The 5gδ level of AlH¹³⁺ at R = 2.5 bohr

An electron in ℝ³ has H = −½Δ − 13/r_A − 1/r_B in atomic units, with A and B fixed 2.5 apart. In ξ = (r_A+r_B)/2.5 and η = (r_B−r_A)/2.5, 5gδ has axial angular momentum m = 2, no node in ξ and 2 nodes in η. We enclose the 5gδ eigenvalue E.

Bounds are rounded outwards (lower ones down, upper ones up). Gaps and percentages come from the printed numbers, unless stated otherwise.

At R = 0 the level is the 5g state of charge 14, at −98/25. 3dδ, 4fδ and 5gδ never cross, so at large R they end at −169/18 (n = 3 on A), −169/32 (n = 4 on A) and −169/50 (n = 5 on A), 5gδ with parabolic numbers n₁ = 0, n₂ = 2.

With E = −(8/25)p², 2r_Ar_B(H−E) splits into
X = −∂(ξ²−1)∂ + 4/(ξ²−1) + p²(ξ²−1) − 35ξ on ξ > 1 and Y = −∂(1−η²)∂ + 4/(1−η²) + p²(1−η²) − 30η on |η| < 1.
Let α be X's lowest eigenvalue, and β Y's third. Both grow with p, and they cancel at the p of 5gδ. So any p and λ with α ≥ λ ≥ −β prove E ≥ −(8/25)p², and the reverse inequalities prove the reverse.

For a lower bound take p = 3.48 and λ = −28.2, and put ν = 35/2p = 875/174 and x = 6.96(ξ−1). Expand in Laguerre functions, f = x e^(−x/2) Σ cₖLₖ⁽²⁾(x), whose squared norms go as the binomials C(k+2,2). X is the diagonal 13.92(k+3/2) − ν(ν−1) − 35, plus D†D with D = x d/dx + x/2 − 701/174, minus 13.92/(x+13.92). D†D is a sum of squares that link neighbouring k. The last term is −1 plus more squares, since f²x/(x+13.92) is the minimum of (f−d)² + xd²/13.92 over a second series d with coefficients dₖ. Dropping the squares that reach k ≥ 3 can only lower X + 28.2. It leaves a diagonal tail ≥ 34.5 and this form, exact in the proof and rounded here:
−7.179c₀² + 20.22c₁² + 124.0c₂² + (3.029c₀ + 3c₁)² + 3(2.029c₁ + 4c₂)² + (c₀ − d₀)² + 3(c₁ − d₁)² + 6(c₂ − d₂)² + 0.2155(d₀ − d₁)² + 0.8621(d₁ − d₂)².
Gaussian elimination, here and below on the exact form, gives the pivots 1.22 (d₀), 2.17 (c₀), 4.02 (d₁), 5.28 (c₁), 6.63 (d₂), 63.5 (c₂). Each negative one counts an eigenvalue under λ, and with no negative pivot, α ≥ −28.2.

On series Σ (2l+1)uₗPₗ⁽²⁾(η) of associated Legendre functions, Y − 28.2 has the form Σ C(l+2,4)[(2l+1)(l²+l−58.2)uₗ² + 30(l+3)(uₗ−uₗ₊₁)² + 12.1104(l+3)(l+4)(uₗ−uₗ₊₂)²/(2l+3)]. Dropping the squares that reach l ≥ 10 leaves a tail ≥ 51.8 and this symmetric 8×8 band matrix:
l | diagonal | to l+1 | to l+2 | pivot
2 | −59.10 | −150 | −51.90 | −59.1
3 | −284.4 | −900 | −282.6 | 96.3
4 | −130.3 | −3150 | −924.8 | −6214
5 | 3323 | −8400 | −2348 | 7194
6 | 18569 | −18900 | −5086 | 10687
7 | 64763 | −37800 | −9874 | 21232
8 | 161452 | −69300 | – | 50630
9 | 278560 | – | – | 108209
With 2 negative pivots, β ≥ 28.2 and E ≥ −(8/25)(3.48)² ≥ −3.876.

For an upper bound keep every square, but set the coefficients with k ≥ 3 or l ≥ 10 to zero, which can only raise α and β. At p = 3.45, λ = −28.4 and ν = 350/69, X + 28.4 gives
−7.557c₀² + 18.73c₁² + 120.3c₂² + (3.072c₀ + 3c₁)² + 3(2.072c₁ + 4c₂)² + 6(1.072c₂)² + (c₀ − d₀)² + 3(c₁ − d₁)² + 6(c₂ − d₂)² + 0.2174(d₀ − d₁)² + 0.8696(d₁ − d₂)² + 2.174d₂²,
which is about −13 at (d₀, c₀, d₁, c₁, d₂, c₂) = (14, 19, −2, −5, 0, 1), so α < −28.4. Y − 28.4 gives Σ C(l+2,4)[(2l+1)(l²+l−58.4)uₗ² + 30(l+3)(uₗ−uₗ₊₁)² + 11.9025(l+3)(l+4)(uₗ−uₗ₊₂)²/(2l+3)]:
l | diagonal | to l+1 | to l+2 | pivot
2 | −60.99 | −150 | −51.01 | −61.0
3 | −296.3 | −900 | −277.7 | 72.6
4 | −174.1 | −3150 | −908.9 | −8390
5 | 3201 | −8400 | −2307 | 6591
6 | 18284 | −18900 | −4999 | 9297
7 | 64175 | −37800 | −9704 | 13145
8 | 178016 | −69300 | – | −10468
9 | 425114 | – | – | 1.49×10⁶
With 3 negative pivots, β < 28.4 and E < −3.808.

Keeping N Laguerre and L Legendre terms, and tuning p, gives these bounds on E. The spreads are the distances between the two bounds on α, and on β, at the true p.
N | L | α spread | β spread | lower | upper | gap/(−E) | time
0 | 0 | – | – | −21.0 | none | – | 5 ms
2 | 4 | 0.7 | 21 | −7.06 | −3.25 | 99% | 7 ms
2 | 6 | 0.7 | 4 | −4.37 | −3.75 | 16% | 10 ms
3 | 8 | 0.006 | 0.1 | −3.850 | −3.833 | 0.44% | 10 ms
3 | 10 | 0.006 | 0.0007 | −3.83515 | −3.83430 | 0.022% | 9 ms
4 | 10 | 1×10⁻⁷ | 0.0007 | −3.834598 | −3.834514 | 0.0022% | 7 ms
4 | 12 | 1×10⁻⁷ | 1×10⁻⁶ | −3.83451835 | −3.83451816 | 5.0×10⁻⁶% | 10 ms
The first row, with no squares, solves 6p + 17.5/p − 306.25/p² = 46. With long cuts but one whole group of squares omitted, the bound is −9.56 without 30(1−η) (149% too low), −5.76 without p²(1−η²) (50% too low), −4.57 without D†D (19% too low) and −3.864 without the differences of the dₖ (0.77% too low).

Uncertified, the eigenfunctions of X and Y for 5gδ have ⟨ξ⟩ = 1.674, ⟨ξ²⟩ = 2.932, ⟨η⟩ = 0.104 and ⟨η²⟩ = 0.257. So ⟨1/r_A⟩ = (4/5)(1.674 + 0.104)/(2.932 − 0.257) = 0.532, ⟨1/r_B⟩ = (4/5)(1.674 − 0.104)/(2.932 − 0.257) = 0.470. Their unrounded values give ⟨−½Δ⟩ = 3.55 and, by the virial theorem, dE/dR = 0.11.

Changing the number of η nodes from 2, cuts that reach a gap of 0.01% before rounding give:
level | ξ, η nodes | p | N | L | E
3dδ | 0, 0 | 5.5 | 2 | 10 | [−9.7764, −9.7761]
4fδ | 0, 1 | 4.2 | 3 | 10 | [−5.7093, −5.7091]
5gδ | 0, 2 | 3.5 | 4 | 10 | [−3.8346, −3.8345]
6hδ | 0, 3 | 2.9 | 4 | 10 | [−2.7477, −2.7473]
7iδ | 0, 4 | 2.5 | 5 | 11 | [−2.0266, −2.0264]